Necessary and sufficient conditions for the Woods–Saxon well of radius 8 to bind

In the continuum in three dimensions, H = −∇² − g v(r) (ħ = 1, mass ½), with v(r) = 1/(1 + e^(r − 8)). For angular momenta ℓ = 0, 1, 2, 3, 4, 6 and 12, bound the coupling at which the first bound state appears.

Bounds and their coefficients are rounded outwards (lower bounds down, sufficient couplings up). The table of lower bounds and the errors come from the printed numbers.

With t = ln r and λ = ℓ + ½, a sector binds exactly when some w(t), which stands for √r times the radial function, has ∫(w′² + λ²w²) dt < g∫q w² dt, where q = r²v. Hölder's inequality and the sharp Sobolev inequality on the line then require g^p I(p) ≥ C(2λ)^(2p−1), with I(p) = ∫q^p dt and C = p^p Γ(p)²/((p − 1)^(p−1) Γ(2p)) (Glaser–Martin–Grosse–Thirring). p = 1 is Bargmann's condition.

I(1) = ∫ r/(1 + e^(r − 8)) dr ≈ 33.6446, so g ≥ 0.059444λ
I(5/4) = ∫ r^(3/2)/(1 + e^(r − 8))^(5/4) dr ≈ 70.5701, so g ≥ 0.085598λ^(6/5)
I(3/2) = ∫ r²/(1 + e^(r − 8))^(3/2) dr ≈ 152.856, so g ≥ 0.089329λ^(4/3)
I(2) = ∫ r³/(1 + e^(r − 8))² dr ≈ 760.231, so g ≥ 0.083758λ^(3/2)
I(3) = ∫ r⁵/(1 + e^(r − 8))³ dr ≈ 21254.8, so g ≥ 0.069709λ^(5/3)
I(4) = ∫ r⁷/(1 + e^(r − 8))⁴ dr ≈ 643756, so g ≥ 0.060577λ^(7/4)
I(6) = ∫ r¹¹/(1 + e^(r − 8))⁶ dr ≈ 6.58085×10⁸, so g ≥ 0.050588λ^(11/6)
p → ∞ is Hardy's bound. q peaks at r ≈ 7.07, where dq/dr = 2r/(1 + e^(r − 8)) − r²e^(r − 8)/(1 + e^(r − 8))² vanishes, and q ≤ 35.843 gives g ≥ 0.027899λ².

The resulting lower bounds on g are:
ℓ | p = 1 | 5/4 | 3/2 | 2 | 3 | 4 | 6 | ∞
0 | 0.0297 | 0.03725 | 0.0354 | 0.0296 | 0.0219 | 0.0180 | 0.0141 | 0.00697
1 | 0.0891 | 0.139 | 0.1533 | 0.1538 | 0.137 | 0.123 | 0.106 | 0.0627
2 | 0.148 | 0.257 | 0.303 | 0.3310 | 0.321 | 0.301 | 0.271 | 0.174
3 | 0.208 | 0.384 | 0.474 | 0.548 | 0.5624 | 0.542 | 0.502 | 0.341
4 | 0.267 | 0.520 | 0.663 | 0.799 | 0.8550 | 0.842 | 0.797 | 0.564
6 | 0.386 | 0.809 | 1.08 | 1.38 | 1.578 | 1.602 | 1.564 | 1.17
12 | 0.743 | 1.77 | 2.59 | 3.70 | 4.69 | 5.03 | 5.188 | 4.35

As v never rises, the s wave also needs √g ∫√v dr ≥ π/2 (Calogero–Cohn), and ∫√v dr ≈ 9.38646 gives g ≥ 0.0280. Martin's s-wave condition is g² ∫v dr ∫r²v dr ≥ 1. Here ∫v dr ≈ 8.00034 and ∫r²v dr ≈ 196.986, so g ≥ 0.0251.

Any trial w gives a sufficient coupling, the left side's integral over the right's. Calogero's has a kink at r = R, and the Sobolev optimizers are smooth.
ℓ = 0: √min(r/R, R/r) with R = 6.2 gives 1/24.239, or 0.0413. √sech(ln(r/5.7)) gives (3π/8)/30.4391, or 0.03871.
ℓ = 1: min(r/R, R/r)^(3/2) with R = 6.5 gives 3/15.440, or 0.195. √sech(3 ln(r/6.3)) gives (9π/8)/22.0499, or 0.1603.
ℓ = 2: min(r/R, R/r)^(5/2) with R = 6.7 gives 5/11.220, or 0.446. sech(5 ln(r/6.4)/2) gives (20/3)/19.6979, or 0.3385.
ℓ = 3: min(r/R, R/r)^(7/2) with R = 6.8 gives 7/8.7538, or 0.800. sech²(7 ln(r/6.4)/4) gives (56/5)/19.4271, or 0.5766.
ℓ = 4: min(r/R, R/r)^(9/2) with R = 6.8 gives 9/7.1447, or 1.260. sech²(9 ln(r/6.6)/4) gives (72/5)/16.6409, or 0.8654.
ℓ = 6: min(r/R, R/r)^(13/2) with R = 6.8 gives 13/5.1842, or 2.51. sech³(13 ln(r/6.7)/6) gives (832/35)/14.6977, or 1.6174.
ℓ = 12: min(r/R, R/r)^(25/2) with R = 7 gives 25/2.8150, or 8.89. sech⁵(5 ln(r/6.8)/2) gives (12800/231)/10.6334, or 5.2111.

A validated node count gives the true thresholds, and relative errors are measured from the middle of its interval. The table has them for the better upper bound and for the best finite p above. Its last columns share out the latter's loss, unless that is negligible, between the two inequalities, in the true state (uncertified).
ℓ | between | upper bound's error | p | its error | Hölder's share | Sobolev's
0 | 0.037767 and 0.037768 | 2.5% | 5/4 | 1.4% | 85% | 15%
1 | 0.15850 and 0.15851 | 1.1% | 2 | 3.0% | 74% | 26%
2 | 0.33684 and 0.33685 | 0.49% | 2 | 1.7% | 78% | 22%
3 | 0.57174 and 0.57175 | 0.85% | 3 | 1.6% | 70% | 30%
4 | 0.86283 and 0.86284 | 0.30% | 3 | 0.91% | 77% | 23%
6 | 1.61303 and 1.61304 | 0.27% | 4 | 0.68% | 73% | 27%
12 | 5.20459 and 5.20460 | 0.12% | 6 | 0.32% | 73% | 27%